Two-electron density-matrix bounds for AgO, (7e, 5o)

The bond length is set to 1.96 Å. H is the Coulomb Hamiltonian of 7 electrons in the 5 natural orbitals of a ²B₂ CASSCF/def2-SVP (core potential on Ag) solution, with 10 inner orbitals (5 a₁, 1 a₂, 3 b₁, 1 b₂) kept full. This finite model is defined by its integrals in double precision, and its lower bounds say nothing about the continuum.

Orbitals (C2v labels; main atomic weights):
1 (a₁): σ*; O 2s 68%, Ag 4d 24%
2 (b₂): Ag 4dπ
3 (a₁): σ on O; O 2p 82%, Ag 5s 12%
4 (b₂): O 2pπ
5 (a₁): σ*; Ag 5s 54%, O 2p 11%, non-valence 31%

The determinant Φ with occupations |22210⟩ and unpaired spins up lies at −220.7944 hartree. E is H's lowest doublet eigenvalue, in millihartree (mEh) from there, and −E will be called the correlation energy. How closely does each positivity condition bound E, and what does it forbid?

Energy bounds are rounded outwards (lower ones down, upper ones up). The gaps and percentages that follow come from the printed numbers, and are rounded up where marked ≤ and down where marked ≥.

⟨H⟩ is linear in the one- and two-electron density matrices (the moments), so its minimum under conditions that every state obeys is a lower bound, here certified in interval arithmetic. The minimizing moments are called the optimum. With annihilators a, occupations n = a†a and their total N, ⟨B†B⟩ ≥ 0 for any linear combination B of monomials aa (D), a†a† (Q) or a†a (G). For aaa (T1) or a†aa (T2), the three-electron terms cancel in ⟨B†B + BB†⟩ ≥ 0. With S_z = S = 1/2, the sum rules are ⟨X(N↑ − 4)⟩ = ⟨X(N↓ − 3)⟩ = ⟨XS₊⟩ = 0 for X = 1 or a†a. They fix 6 ↑↑, 12 ↑↓ and 3 ↓↓ electron pairs, and 0, 2 and 1 hole pairs. The 249 distinct moments fill blocks of these sizes.
operators | A₁ | B₂
D, Q, ΔS_z = 0 | 13 | 12
D, Q, ΔS_z = ±1 | 4 | 6
G, ΔS_z = 0 | 26 | 24
G, ΔS_z = ±1 | 13 | 12
T1, ΔS_z = ±1/2 | 24 | 26
T1, ΔS_z = ±3/2 | 4 | 6
T2, ΔS_z = ±1/2 | 87 | 88
T2, ΔS_z = ±3/2 | 24 | 26

H couples Φ by V = 163 mEh to a function with occupations |22012⟩ that lies Δ = 1185 above it, so those two alone reach about Δ/2 − √(V² + Δ²/4) = −22. Full CI (20 ²B₂ functions) gives a state Ψ with the leading weights |22210⟩ 0.9779, |22012⟩ 0.0176, |22111⟩ 0.0032, |21121⟩ 0.0011 and occupations 2.000, 1.999, 1.961, 1.001, 0.040. Ψ proves E ≤ −25.2386 and is numerically exact, so a lower bound's gap to that is its own slack. Among cheaper upper bounds, CISD (16 functions) gives −25.214, with excitations counted by orbital occupations.

In the ladder, Pauli caps each spin orbital at one electron. An eigenvalue is the least value of a condition's mean square over B with coefficients of norm 1, and the last column has those below −10⁻⁵ of the next two conditions, at each optimum.
conditions | E ≥ | gap | gap over −E | seconds | eigenvalues
D | −2881 | 2855.7614 | 11315% | 0.05 | Q −2.5, G −8.9
D+Pauli | −2149 | 2123.7614 | 8415% | 0.06 | Q −1.0, G −3.8
DQ | −45.4 | 20.1614 | 80% | 0.1 | G −0.11, T1 −0.11
DG | −27.072 | 1.8334 | 7.3% | 0.1 | Q −0.0086, T1 −0.0070
DQG | −25.3019 | 0.0633 | 0.25% | 0.2 | T1 −0.00022, T2 −0.00028
DQG+T1 | −25.2416 | 0.0030 | 0.012% | 0.3 | T2 −0.00002
DQG+T2 | −25.2387 | 0.0001 | ≤ 0.00040% | 0.7 | –
DQG+T1+T2 | −25.2387 | 0.0001 | ≤ 0.00040% | 1.1 | –

D alone lets orbital 2 [Ag 4dπ] hold 3.47 electrons, and Pauli closes 26% of the D gap.

The D+Pauli optimum violates Q, for example on orbital 2 [Ag 4dπ]. For B = a†₂↑a†₂↓, B†B = (1−n₂↑)(1−n₂↓) = 1 − n₂↑ − n₂↓ + n₂↑n₂↓ has the rounded mean 0.000 in Ψ, but −0.952 in that optimum. In all, Q closes 99.1% of the D+Pauli gap. Imposing this inequality alone gives E ≥ −1742, or 19% of the gain from Q.

The DQ optimum violates G, for example on orbitals 2 [Ag 4dπ], 3 [σ on O], 4 [O 2pπ] and 5 [σ*]. Take B₁ = a†₅↑a₃↑, B₂ = a†₄↓a₂↓ and B₃ = a†₃↓a₅↓.
rounded mean of | Ψ | DQ
B₁†B₁ = n₃↑(1−n₅↑) = n₃↑ − n₃↑n₅↑ | 0.979 | 0.957
B₂†B₂ = n₂↓(1−n₄↓) = n₂↓ − n₂↓n₄↓ | 0.997 | 0.929
B₃†B₃ = (1−n₃↓)n₅↓ = n₅↓ − n₃↓n₅↓ | 0.019 | 0.042
B₁†B₂ = a†₃↑a₅↑a†₄↓a₂↓ = −a†₃↑a†₄↓a₅↑a₂↓ | 0.003 | 0.003
B₁†B₃ = a†₃↑a₅↑a†₃↓a₅↓ = a†₃↑a†₃↓a₅↓a₅↑ | −0.131 | −0.199
B₂†B₃ = a†₂↓a₄↓a†₃↓a₅↓ = a†₂↓a†₃↓a₅↓a₄↓ | −0.024 | −0.197
For B = B₁ + B₂ + 4B₃, the last column gives ⟨B†B⟩ = 0.957 + 0.929 + 16×0.042 + 2×0.003 − 8×0.199 − 8×0.197 = −0.604, against 1.046 in Ψ. In all, G closes 99.7% of the DQ gap. Imposing this 3×3 block alone gives E ≥ −35.99, or 47% of the gain from G. All of G on these 4 orbitals gives E ≥ −25.595, or 99% of that gain.

The DG optimum violates Q, for example on orbitals 1 [σ*], 3 [σ on O] and 5 [σ*]. Take B₁ = a†₅↑a†₅↓, B₂ = a†₃↑a†₃↓ and B₃ = a†₁↑a†₁↓.
rounded mean of | Ψ | DG
B₁†B₁ = (1−n₅↑)(1−n₅↓) = 1 − n₅↑ − n₅↓ + n₅↑n₅↓ | 0.978 | 0.974
B₂†B₂ = (1−n₃↑)(1−n₃↓) = 1 − n₃↑ − n₃↓ + n₃↑n₃↓ | 0.018 | 0.017
B₃†B₃ = (1−n₁↑)(1−n₁↓) = 1 − n₁↑ − n₁↓ + n₁↑n₁↓ | 0.000 | 0.000
B₁†B₂ = a₅↓a₅↑a†₃↑a†₃↓ = a†₃↑a†₃↓a₅↓a₅↑ | −0.131 | −0.134
B₁†B₃ = a₅↓a₅↑a†₁↑a†₁↓ = a†₁↑a†₁↓a₅↓a₅↑ | −0.012 | −0.033
B₂†B₃ = a₃↓a₃↑a†₁↑a†₁↓ = a†₁↑a†₁↓a₃↓a₃↑ | 0.002 | −0.002
For B = B₁ + 5B₂ + 5B₃, the last column gives ⟨B†B⟩ = 0.974 + 25×0.017 + 25×0.000 − 10×0.134 − 10×0.033 − 50×0.002 = −0.371, against 0.098 in Ψ. In all, Q closes 97% of the DG gap. Imposing this 3×3 block alone gives E ≥ −26.171, or 51% of the gain from Q. All of Q on these 3 orbitals gives E ≥ −25.805, or 72% of that gain.

The DQG optimum violates T1, for example on orbitals 1 [σ*], 2 [Ag 4dπ], 3 [σ on O] and 5 [σ*]. Take B₁ = a₂↓a₁↓a₁↑, B₂ = a₃↓a₃↑a₂↓ and B₃ = a₅↓a₅↑a₂↓ (braces are anticommutators).
rounded mean of | Ψ | DQG
{B₁†, B₁} = n₁↑n₁↓n₂↓ + (1−n₁↑)(1−n₁↓)(1−n₂↓) = 1 − n₁↑ − n₁↓ − n₂↓ + n₁↑n₁↓ + n₁↑n₂↓ + n₁↓n₂↓ | 0.99859 | 0.99830
{B₂†, B₂} = n₂↓n₃↑n₃↓ + (1−n₂↓)(1−n₃↑)(1−n₃↓) | 0.97812 | 0.97806
{B₃†, B₃} = n₂↓n₅↑n₅↓ + (1−n₂↓)(1−n₅↑)(1−n₅↓) | 0.01774 | 0.01772
{B₁†, B₂} = [n₂↓ + (1−n₂↓)]a†₁↑a†₁↓a₃↓a₃↑ = a†₁↑a†₁↓a₃↓a₃↑ | 0.00166 | 0.00167
{B₁†, B₃} = [n₂↓ + (1−n₂↓)]a†₁↑a†₁↓a₅↓a₅↑ = a†₁↑a†₁↓a₅↓a₅↑ | −0.01241 | −0.01245
{B₂†, B₃} = [n₂↓ + (1−n₂↓)]a†₃↑a†₃↓a₅↓a₅↑ = a†₃↑a†₃↓a₅↓a₅↑ | −0.13109 | −0.13135
For B = B₁ + 8B₂ + 59B₃, the last column gives ⟨B†B + BB†⟩ = 0.99830 + 64×0.97806 + 3481×0.01772 + 16×0.00167 − 118×0.01245 − 944×0.13135 = −0.15932, against 0.16443 in Ψ. In all, T1 closes 95% of the DQG gap. Imposing this 3×3 block alone gives E ≥ −25.2978, or 6.8% of the gain from T1. All of T1 on these 4 orbitals gives E ≥ −25.2929, or 15% of that gain.

The DQG optimum violates T2, for example on orbitals 2 [Ag 4dπ], 3 [σ on O] and 5 [σ*]. Take B₁ = a†₅↑a₃↓a₂↓ and B₂ = a†₃↑a₅↓a₂↓.
rounded mean of | Ψ | DQG
{B₁†, B₁} = n₂↓n₃↓(1−n₅↑) + (1−n₂↓)(1−n₃↓)n₅↑ = n₅↑ + n₂↓n₃↓ − n₂↓n₅↑ − n₃↓n₅↑ | 0.97789 | 0.97782
{B₂†, B₂} = n₂↓(1−n₃↑)n₅↓ + (1−n₂↓)n₃↑(1−n₅↓) | 0.01760 | 0.01759
{B₁†, B₂} = −[n₂↓ + (1−n₂↓)]a†₃↑a†₃↓a₅↓a₅↑ = −a†₃↑a†₃↓a₅↓a₅↑ | 0.13109 | 0.13135
In the last column the cross term's size exceeds the Cauchy–Schwarz limit √(0.97782×0.01759) = 0.13115. For B = 2B₁ − 15B₂, ⟨B†B + BB†⟩ = 4×0.97782 + 225×0.01759 − 60×0.13135 = −0.01197, against 0.00616 in Ψ. In all, T2 closes 99.8% of the DQG gap. Imposing this 2×2 block alone gives E ≥ −25.2992, or 4.3% of the gain from T2. All of T2 on these 3 orbitals gives E ≥ −25.2910, or 17% of that gain.

T2 closes 97% of the DQG+T1 gap. Its eigenvalue −0.00002 at that optimum belongs to B = 0.49 a†₁↓a₅↓a₂↓ − 0.43 a†₂↓a₃↓a₁↓ − 0.33 a†₄↓a₅↓a₃↓ + 0.26 n₃↓a₄↓ + 0.21 n₁↓a₄↓ + …

The optima's moments, here and above, are uncertified. In this selection, n with no arrow counts both spins.
rounded mean of | Ψ | DQG+T1+T2 | DQG+T1 | DQG | DQ
n₁ | 2.000 | 2.000 | 2.000 | 2.000 | 1.998
n₂ | 1.999 | 1.999 | 1.999 | 1.998 | 1.931
n₃ | 1.961 | 1.961 | 1.961 | 1.960 | 1.915
n₄ | 1.001 | 1.001 | 1.001 | 1.001 | 1.070
n₅ | 0.040 | 0.040 | 0.040 | 0.040 | 0.086
a†₅↑a†₅↓a₃↓a₃↑ | −0.131 | −0.131 | −0.131 | −0.131 | −0.199
a†₅↑a†₅↓a₁↓a₁↑ | −0.012 | −0.012 | −0.012 | −0.012 | −0.017
a†₅↑a†₅↓a₂↓a₂↑ | −0.006 | −0.006 | −0.006 | −0.006 | −0.007

So −25.2387 ≤ E ≤ −25.2386. CISD provably holds at least 25.214/25.3019 ≥ 99.6% of the correlation energy by DQG, and 25.214/25.2387 ≥ 99.9% by DQG+T1+T2.